Casimir bounds for spins 3/2 and 2 on a polyhedron of 14 triangles and 3 quadrilaterals

Sites 1, 2, 6, 7, 11, 12 have spin s = 3/2; sites 3, 4, 5, 8, 9, 10 have spin s = 2. H = Σ J Sᵢ·Sⱼ over 27 bonds:
J = 3 on 1–2, 6–7, 11–12
J = 2 on the path 2–3–…–6, the path 7–8–…–11, 1–3, 1–8, 1–10, 2–4, 2–8, 3–5, 3–12, 4–6, 4–7, 5–11, 5–12, 6–9, 7–9, 8–10, 9–11, 10–12
Bound E₀, the lowest of its 6.4×10⁷ energies, by splitting H into solvable pieces.

Bounds are rounded outwards (lower ones down, upper ones up). Gaps, the slack and its shares come from the printed numbers.

If H is a sum of pieces, E₀ is at least the sum of their lowest eigenvalues. S(A) sums the spins on the sites A, so S(A)² = Σ s(s+1) + 2Σ Sᵢ·Sⱼ. Two such spins of sizes a and b, coupled to c (written a ⊗ b → c), have S(A)·S(B) = [c(c+1) − a(a+1) − b(b+1)]/2. Images are under the 6 symmetries generated by (1 2)(3 8)(4 10)(5 9)(6 11)(7 12) and (1 7 11)(2 6 12)(3 4 5)(8 9 10).

Minimizing each bond, E₀ ≥ −3×3×(3/2)×(3/2 + 1) − 18×2×(3/2)×(2 + 1) − 6×2×2×(2 + 1) = −267.75. That would need S₃·S(1,2,4,5,12) = −3×4.5 − 2×6 = −25.5, below its minimum −19.

A star is a site with some of its neighbours. A linear program shares the couplings among stars:
  S₃·S(1,2,4,5,12) ≥ −2×(17/2 + 1) = −19 [6 images]
  S₁·S(2,3,8,10) ≥ −(3/2)×(15/2 + 1) = −12.75 [6 images]
  S₁·S₂ ≥ −(3/2)×(3/2 + 1) = −3.75; likewise S₆·S₇ and S₁₁·S₁₂
Pairs in several pieces get their full J: 3×1 = 3 on 1–2; 2×1 = 2 on 1–3, 1–8, 1–10, 3–4 (and pairs equivalent by symmetry). So E₀ ≥ −6×19 − 6×12.75 − 3×3.75 = −201.75. No weights do better: ⟨Sᵢ·Sⱼ⟩ = −3.75 on 1–2; −3 on 1–3, 1–8, 1–10; −5 on 3–4 (and images) obeys all such inequalities at this energy. But it makes S(3,4,5)² = 18 + 2×(−3×5) = −12, below its minimum 0.

Adding triangles:
  0.5 S₁·S(2,3,10) ≥ −0.5×(3/2)×(11/2 + 1) = −4.875 [6 images]
  0.5 S₁·S(3,10) ≥ −0.5×(3/2)×(4 + 1) = −3.75; likewise S₂·S(4,8), S₆·S(5,9), S₇·S(4,8), S₁₁·S(5,9) and S₁₂·S(3,10)
  0.5 S(1,2,3)² ≥ 0; likewise S(1,2,8)², S(4,6,7)², S(5,11,12)², S(6,7,9)² and S(10,11,12)²
  0.5 S(1,8,10)² ≥ 0.5×(1/2)×(3/2) = 0.375; likewise S(2,3,4)², S(3,5,12)², S(4,5,6)², S(7,8,9)² and S(9,10,11)²
  0.5 S(3,4,5)² ≥ 0; likewise S(8,9,10)²
Pairs in several pieces get their full J: 2×1 + 2×0.5 = 3 on 1–2; 1 + 2×0.5 = 2 on 1–3, 1–10; 2×1 = 2 on 1–8, 3–4 (and pairs equivalent by symmetry). Subtract the squares' s(s+1) terms, 9×3.75 + 12×6 = 105.75. So E₀ ≥ −6×4.875 − 6×3.75 + 6×0.375 − 105.75 = −155.25. Bicliques such as S(1,2)·S(3,8) gain nothing.

S(A)², S(B)² and S(A)·S(B) commute, so mixed pieces are solvable too, bonded or not:
  (71/50) S₁·S(2,3,8,10) + (19/100) S(2,3,8,10)² is least at 3/2 ⊗ 11/2 → 4: (71/50)×(−39/4) + (19/100)×(143/4) = −2821/400 [6 images]
  −(33/100) S₃·S(2,8,10,11) + (13/200) S(2,8,10,11)² is least at 2 ⊗ 5 → 7: −(33/100)×10 + (13/200)×30 = −27/20 [6 images]
  (7/100) S(1,2)·S(3,8) + (2/25) S(1,2)² − (1/20) S(3,8)² is least at 2 ⊗ 4 → 2: (7/100)×(−10) + (2/25)×6 − (1/20)×20 = −61/50 [3 images]
  (29/50) S₃·S(4,5,12) + (33/200) S(4,5,12)² is least at 2 ⊗ 7/2 → 3/2: (29/50)×(−9) + (33/200)×(63/4) = −2097/800 [6 images]
  −(9/50) S₁·S₄ ≥ −(9/50)×(3/2)×2 = −27/50; likewise S₂·S₁₀, S₃·S₁₁, S₅·S₇, S₆·S₈ and S₉·S₁₂
  −(13/50) S₁·S₆ ≥ −(13/50)×(3/2)×(3/2) = −117/200; likewise S₂·S₁₁ and S₇·S₁₂
  −(23/50) S₁·S₉ ≥ −(23/50)×(3/2)×2 = −69/50; likewise S₂·S₅, S₃·S₆, S₄·S₁₂, S₇·S₁₀ and S₈·S₁₁
  −(1/10) S₃·S₁₀ ≥ −(1/10)×2×2 = −2/5; likewise S₄·S₈ and S₅·S₉
Pairs in several pieces get their full J: 2×71/50 + 4/25 = 3 on 1–2; 71/50 + 19/50 + 13/100 + 7/100 = 2 on 1–3; 19/50 + 13/100 − 9/50 − 33/100 = 0 on 1–4; 2×13/100 − 13/50 = 0 on 1–6; 71/50 + 19/50 + 33/100 + 13/100 + 7/100 − 33/100 = 2 on 1–8; 33/100 + 13/100 − 23/50 = 0 on 1–9; 71/50 + 29/50 = 2 on 1–10; 2×29/50 + 19/50 + 33/100 + 13/100 = 2 on 3–4; 2×19/50 − 1/10 − 2×33/100 = 0 on 3–8, 3–10 (and pairs equivalent by symmetry). Subtract the squares' s(s+1) terms, (339/100)×(15/4) + (147/25)×6 = 19197/400. So E₀ ≥ −6×2821/400 − 6×27/20 − 3×61/50 − 6×2097/800 − 6×27/50 − 3×117/200 − 6×69/50 − 3×2/5 − 19197/400 = −13227/100.

Any state's mean energy bounds E₀ from above. A collinear state with 2, 3, 5, 7, 9, 10 down frustrates 1–8, 2–3, 3–5, 4–6, 7–9, 9–10, 11–12 and gives −4×8 − 2×6.75 − 14×6 + 4×6 + 6.75 + 2×8 = −82.75. In a coupled state Sᵢ acts as gᵢS(A) (projection theorem), with g = 1 at first. Joining A to B adds the energy K times the product S(A)·S(B), where K = Σ J gᵢgⱼ over the bonds between them:
  Align S(1,12) to 3: g = 1/2.
  Align S(2,7) to 3: g = 1/2.
  Align S(3,10) to 4: g = 1/2.
  Align S(4,8) to 4: g = 1/2.
  Align S(5,9) to 4: g = 1/2.
  Align S(6,11) to 3: g = 1/2.
  S(2,7) with S(4,8), 3 ⊗ 4 → 1: product (2 − 12 − 20)/2 = −15, K = 4×2×(1/2)×(1/2) = 2, energy −30; g scales by (12 − 15)/2 = −3/2 and 5/2.
  S(1,12) with S(3,10), 3 ⊗ 4 → 1: product (2 − 12 − 20)/2 = −15, K = 4×2×(1/2)×(1/2) = 2, energy −30; g scales by (12 − 15)/2 = −3/2 and 5/2.
  S(5,9) with S(6,11), 4 ⊗ 3 → 1: product (2 − 20 − 12)/2 = −15, K = 4×2×(1/2)×(1/2) = 2, energy −30; g scales by (20 − 15)/2 = 5/2 and −3/2.
  S(2,4,7,8) with S(5,6,9,11), 1 ⊗ 1 → 1: product (2 − 2 − 2)/2 = −1, K = 2×2×(5/4)×(5/4) + 2×2×(−3/4)×(5/4) + 3×(−3/4)×(−3/4) = 4.1875, energy −4.1875; g scales by 1/2 and 1/2.
  S(1,3,10,12) with S(2,4…9,11), 1 ⊗ 1 → 0: product (0 − 2 − 2)/2 = −2, K = 2×3×(−3/4)×(−3/8) + 2×2×(−3/4)×(5/8) + 2×2×(−3/8)×(5/4) + 4×2×(5/8)×(5/4) = 4.1875, energy −8.375.
So E₀ ≤ −3×30 − 4.1875 − 8.375 = −102.5625, with S = 0.

method | certified E₀ | relative gap to −115.49
27 bonds | ≥ −267.75 | 132%
+ 222 stars | ≥ −201.75 | 75%
+ 14 triangles | ≥ −155.25 | 34%
+ 18 bicliques | ≥ −155.25 | 34%
39 pieces as above | ≥ −132.27 | 15%
best mixed pieces found on pairs, ≤ 6 connected sites, stars or bicliques (0.2 s) | ≥ −125.92 | 9.0%
SDP, ⟨O†O⟩ ≥ 0 for O linear in the spins (14 moments, <0.1 s) | ≥ −151.48 | 31%
SDP, O quadratic (408 moments, 0.5 s) | ≥ −117.69 | 1.9%
collinear | ≤ −82.75 | 28%
coupled | ≤ −102.56 | 11%
matrix-product state (80 multiplets kept, S = 0, 3 s) | ≤ −115.49 | 0

Uncertified ⟨Sᵢ·Sⱼ⟩, averaged over images, in the matrix-product state (coupled state in brackets): −1.50 (−0.56) on 1–2, −3.09 (−3.75) on 1–3, 0.06 (0.94) on 1–8, −3.13 (−3.75) on 1–10, −2.34 (−1.56) on 3–4. The last split's slack, −115.49 + 132.27 = 16.78, divides among its pieces by how far their means in that state (from unrounded correlations) exceed their minima:
piece | mean | minimum | share with images
0.58 S₃·S(4,5,12) + 0.165 S(4,5,12)² | −1.92 | −2097/800 | 25%
1.42 S₁·S(2,3,8,10) + 0.19 S(2,3,8,10)² | −6.42 | −7.0525 | 23%
−0.26 S₁·S₆ | 0.26 | −0.585 | 15%
−0.33 S₃·S(2,8,10,11) + 0.065 S(2,8,10,11)² | −1.02 | −1.35 | 12%
−0.46 S₁·S₉ | −1.06 | −1.38 | 11%
0.07 S(1,2)·S(3,8) + 0.08 S(1,2)² − 0.05 S(3,8)² | −0.83 | −1.22 | 7%
−0.18 S₁·S₄ | −0.44 | −0.54 | 4%
−0.1 S₃·S₁₀ | −0.22 | −0.4 | 3%